Bazley's bounds for two anyons with statistics parameter 3/4 in a trap, with inverse-quartic repulsion

Two anyons in a plane gain the phase exp(iπα), α = 3/4, on exchange, and their wavefunction vanishes at contact. They have H = ½(p₁² + p₂² + r₁² + r₂²) + V in oscillator units, with V = 20/r⁴ at distance r. E is the lowest level with relative angular momentum −2 + α and an unexcited centre of mass.

Bounds are rounded outwards (lower ones down, upper ones up); a tiny safety margin can shift even round values. Gaps and other percentages come from the printed numbers.

Write the state as f(r) times the free r^(5/4) exp(−r²/4). On f, H = 13/4 + K + V, and means ⟨…⟩ have the weight r^(7/2) exp(−r²/2). Here Krᵏ = k rᵏ − k(k + 5/2) rᵏ⁻², so Kr² = −9 + 2r². ⟨Krᵏ⟩ = 0 gives ⟨r⁻⁴⟩ = 4/5, ⟨r⁻²⟩ = 2/5, ⟨r²⟩ = 9/2, ⟨r⁴⟩ = 117/4, ⟨r⁶⟩ = 1989/8 and ⟨r⁸⟩ = 41769/16.

K has eigenfunctions f₀ = 1 and f₁ = 1 − (2/9)r², at 0 and 2, and ⟨f₁²⟩ = ⟨1 − (4/9)r² + (4/81)r⁴⟩ = 1 − 2 + 13/9 = 4/9. If P projects on the first n, Schwarz's inequality gives Bazley's V ≥ P(PV⁻¹P)⁻¹P. K plus this smaller operator is an n × n matrix with all other levels untouched, so its levels are lower bounds. V⁻¹ = r⁴/20 needs
⟨f₀|r⁴|f₀⟩ = ⟨r⁴⟩ = 117/4
⟨f₀|r⁴|f₁⟩ = ⟨r⁴ − (2/9)r⁶⟩ = 117/4 − 221/4 = −26
⟨f₁|r⁴|f₁⟩ = ⟨r⁴ − (4/9)r⁶ + (4/81)r⁸⟩ = 117/4 − 221/2 + 1547/12 = 143/3.
Normalized, V⁻¹ ≈ [[1.462, −1.950], [−1.950, 5.362]], which is inverted before rounding.
n = 1 gives the level 20/(117/4) ≈ 0.684 < 2, so E − 13/4 ≥ 0.683.
For n = 2, inverting and adding K gives [[1.3273, 0.4827], [0.4827, 2.3620]], with lowest eigenvalue 1.84465 − √(0.51735² + 0.4827²) ≈ 1.137 < 4, so E − 13/4 ≥ 1.137.

From above, ⟨1/r⁴ − (2/9)/r²⟩ = 4/5 − 4/45 = 32/45 and ⟨1/r⁴ − (4/9)/r² + 4/81⟩ = 4/5 − 8/45 + 4/81 = 272/405 give the Ritz matrix [[16.000, 21.333], [21.333, 32.222]], with lowest eigenvalue 24.111 − √(8.111² + 21.333²) ≈ 1.288. Here are the bounds on E − 13/4, with gaps relative to V's shift of this level, about 1.26.
n | lower | upper | gap
1 | 0.683 | 16.001 | 1216%
2 | 1.137 | 1.288 | 12%
4 | 1.251 | 1.283 | 2.5%
8 | 1.2548 | 1.2630 | 0.65%
16 | 1.25722 | 1.25801 | 0.063%
32 | 1.257889 | 1.257926 | 0.0029%
The last step divides the gap by 0.063/0.0029 ≈ 22, and 24% of the rest is the lower bound's, measured from the middle of the final enclosure. Inner projections and Rayleigh–Ritz on 24 powers of r, odd ones included (0.22 s), give 1.25789800 ≤ E − 13/4 ≤ 1.25789812. Altogether 4.50789800 ≤ E ≤ 4.50789812.